20 electrons in a three-dimensional parabolic dot

N = 20 electrons have H = Σ½(pᵢ² + rᵢ²) + ΣV(rᵢⱼ) on ℝ³, in oscillator units, with V = 2/r for each of 190 pair distances r. This is Hooke's atom with ω = 1/4 in atomic units. E is the ground-state energy.

Bounds are rounded outwards (lower ones down, upper ones up). Gaps come from the printed numbers.

Filling shells gives 2 × 1.5 + 6 × 2.5 + 12 × 3.5 = 60 for V = 0, of which 58.5 is internal. Keeping fractions x of the internal kinetic energy and y of the trap leaves 58.5√(xy).

Tangent: convexity in r² gives 1/r ≥ 3/(2 × 3.7) − r²/(2 × 3.7³). Over 190 pairs that uses 20 × 2/3.7³ = 0.78969 of the trap, so E ≥ 1.5 + 58.5√0.21031 + 570/3.7, at least 182.38.

Pairs: give them 0.5 of the kinetic energy and 0.91 of the trap, as 1p²/20 + 0.91r²/40 + 2/r each. Its levels are certified to be at least 0.9092 if even and 0.9175 if odd, and the Young diagram [2¹⁰] allows the most even pairs, (190 − 80)/2 = 55. So E ≥ 1.5 + 58.5√(0.5 × 0.09) + 55 × 0.9092 + 135 × 0.9175 ≥ 187.77. Giving them everything, as Hall and Post do, yields 187.32.

Onsager: centre a countercharge 20 on the centre of mass, ρ = 0, filling a ball of radius 3.65. Its potential is at least 30(1 − ρ²/39.9675)/3.65, and its self-energy is 240/3.65. Spreading each electron in a ball of radius 3.65/∛20 costs at most 0.9∛20/3.65. As field energy is positive, ΣV + 0.82259 × ½Σρᵢ² ≥ 2 × (98.630 − 13.386) up to rounding, so E ≥ 1.5 + 58.5√0.17741 + 170.488, at least 196.62.

From above, take the closed-shell determinant at internal frequency Ω. By relative quanta q, with 1/r in units of √(Ω/2π):
q | pairs | ⟨1/r⟩ | product
0 | 185/8 | 2 | 46.250
1 | 90 | 4/3 | 120.000
2 | 105/4 | 7/6 | 30.625
3 | 45 | 1 | 45.000
4 | 45/8 | 11/12 | 5.156
The sum is 247.031, so the energy is 1.5 + 29.25(Ω + 1/Ω) + 197.102√Ω, and Ω = 0.4 gives E ≤ 210.99.

Relative to the shift 210.99 − 60, the gaps are 19% for the tangent, 15% for pairs and 9.5% for Onsager, so 196.62 ≤ E ≤ 210.99.

For other N:
N | free | tangent point | tangent bound | radius | Onsager | Ω | upper
10 | 25 | 3.05 | 58.52 | 3.05 | 60.56 | 0.5 | 66.76
19 | 56.5 | 3.65 | 167.75 | 3.6 | 180.34 | 0.41 | 193.89
21 | 64.5 | 3.75 | 197.92 | 3.7 | 213.89 | 0.39 | 229.25
40 | 150 | 4.55 | 573.43 | 4.5 | 638.66 | 0.32 | 671.39